Is there a complete gap above band 1 of a square lattice with plane group p4mm?

An atom in the infinite continuum has H = −∇² + V with

V = −0.8 (cos x + cos y) − cos x cos y + 0.4 (cos 2x + cos 2y) − 0.8 cos 2x cos 2y.

Lengths are in units of a/2π and energies of (2πħ/a)²/2m, for a square of side a. Reciprocal vectors G = (h, j) have integer entries, and |G|² = h² + j². Bound Δ = min E₂(k) − max E₁(k), over the whole Brillouin zone of the primitive cell.

Bounds are rounded outwards (lower ones down, upper ones up), and squared distances are rounded up. Percentages and bounds on Δ come from the printed numbers, unless marked “before rounding” or “by slope”.

Term by term V ≥ −(0.8×2 + 1×1 + 0.4×2 + 0.8×1) = −4.2, and subdividing the cell proves V ≥ v = −2.61. Treated as separate oscillators (uncertified), the wells give Δ ≈ 1.1.

well at (in units of π) | per primitive cell | V | curvatures κ | quanta √(2κ) | lowest level
(0, 0) | 1 | −2.60 | 3.40, 3.40 | 2.61, 2.61 | 0.01
(0.43, 0.43) | 4 | −1.78 | 2.62, 5.81 | 2.29, 3.41 | 1.07
(1, 1) | 1 | 0.60 | 1.80, 1.80 | 1.90, 1.90 | 2.50

Symmetry and time reversal leave 1/8 of the zone, a triangle with corners Γ = (0, 0), X = (1/2, 0) and M = (1/2, 1/2), where |k|² ≤ 1/2. Plane waves up to a cutoff give upper bounds. On the rest H(k) ≥ d(G) = (|G| − |k|max)² − 2.61. If every d exceeds 0.5, subtracting Σ V|G⟩⟨G|V/(d − 0.5) over them (Schur) gives a lower matrix, whose levels below 0.5 are lower bounds at every k. Where a coarse search puts the edges, the two matrices give:

G² up to | waves | least d | E₁ at M | E₂ at X
2 | 9 | (√4 − 0.707)² − 2.61 ≈ −0.9 | ≤ −0.65, no lower bound | ≤ 0.44, no lower bound
5 | 21 | (√8 − 0.707)² − 2.61 ≈ 1.9 | [−0.87, −0.76] | [0.153, 0.240]
13 | 45 | (√16 − 0.707)² − 2.61 ≈ 8.2 | [−0.7880, −0.7860] | [0.2169, 0.2187]
29 | 97 | (√32 − 0.707)² − 2.61 ≈ 21.9 | [−0.78739, −0.78737] | [0.21753, 0.21755]

With 97 waves, the symmetry points and corners show that Δ ≤ 0.22 + 0.79 = 1.01:

k | levels for V = 0 | E₁ | E₂
Γ | 0, 1 (×4) | [−0.83, −0.82] | [0.42, 0.43]
X | 1/4 (×2) | [−0.81, −0.80] | [0.21, 0.22]
M | 1/2 (×4) | [−0.79, −0.78] | [0.29, 0.30]

In between, use that H(k) − |k|² is affine in k. Cut the domain into six cells and freeze the lowest state of each centre. Its energy is at least E₁ and convex in k, so the corners prove E₁ ≤ −0.76:

corners | top Ritz value there
Γ, (1/4, 0), (1/4, 1/4) | −0.79, −0.80, −0.77
(1/4, 0), X, (1/4, 1/4) | −0.80, −0.76, −0.77
(1/4, 1/4), X, (1/2, 1/4) | −0.76, −0.77, −0.78
(1/4, 1/4), (1/2, 1/4), (3/8, 3/8) | −0.78, −0.77, −0.78
(3/8, 3/8), (1/2, 1/4), (1/2, 3/8) | −0.78, −0.78, −0.78
(3/8, 3/8), (1/2, 3/8), M | −0.78, −0.78, −0.77

For E₂, cut the domain afresh, and in each cell add to the lower matrix a large multiple of the projector on the centre's lowest state. That has rank one, so the least eigenvalue μ is still at most E₂. For any point c, μ − |k − c|² is concave in k, so its least value at the corners bounds the whole cell. With rounded entries this gives E₂ ≥ 0.19:

corners | μ there | c | squared distance to c | least difference
Γ, (1/4, 0), (1/4, 1/4) | 0.39, 0.29, 0.28 | (0.25, 0.14) | 0.09, 0.02, 0.02 | 0.26
(1/4, 0), (3/8, 0), (3/8, 1/8) | 0.29, 0.23, 0.24 | (0.38, 0.02) | 0.02, 0.01, 0.02 | 0.22
(1/4, 0), (3/8, 1/8), (1/4, 1/4) | 0.29, 0.24, 0.31 | (3/8, 1/8) | 0.04, 0, 0.04 | 0.24
(1/4, 1/4), X, (1/2, 1/4) | 0.30, 0.20, 0.24 | (0.5, 0.05) | 0.11, 0.01, 0.04 | 0.19
(1/4, 1/4), (1/2, 1/4), M | 0.28, 0.24, 0.26 | (0.46, 0.34) | 0.06, 0.01, 0.03 | 0.22
(3/8, 0), X, (3/8, 1/8) | 0.23, 0.20, 0.24 | X | 0.02, 0, 0.04 | 0.20

Conversely, E₁ ≥ −0.787382 at M and E₂ ≤ 0.217545 at X, so Δ ≤ 1.004927. The slack is the distance to that, as a share of its size. Now bisect the worst cell repeatedly, each half keeping its parent's bound if that is better. Here the corner values and distances aren't rounded. For comparison, the last column uses only that √(E + 2.61) has slope at most 1 in k, with at least as many cells.

cells | max E₁ ≤ | min E₂ ≥ | Δ ≥ | slack | time | Δ ≥, by slope
1 + 1 | −0.64 | 0.09 | 0.73 | 27% | 10 ms | −1.19
6 + 6 | −0.767 | 0.206 | 0.973 | 3.2% | 77 ms | −0.05
24 + 24 | −0.7862 | 0.2175 | 1.0037 | 0.12% | 0.3 s | 0.52
100 + 24 | −0.787371 | 0.217520 | 1.004891 | 0.0036% | 0.6 s | 0.80

So 1.004891 ≤ Δ ≤ 1.004927, and the gap is complete. Before rounding, the cutoff's uncertainty in the two levels behind the upper bound makes up 50% of this interval. Discarding the cells whose bounds rule them out puts the maximum within 0.035 of M and the minimum within 0.016 of X, up to symmetry, so the gap is indirect. The oscillator estimate is about 1.1 times the gap.

The same proof at other depths gives:

V scaled by | max E₁ | min E₂ | Δ
0.25 | [0.22, 0.23] | [0.32, 0.33] | [0.09, 0.11]
0.5 | [−0.09, −0.08] | [0.35, 0.36] | [0.43, 0.45]
0.75 | [−0.43, −0.42] | [0.31, 0.32] | [0.73, 0.75]
1 | [−0.787382, −0.787371] | [0.217520, 0.217545] | [1.004891, 1.004927]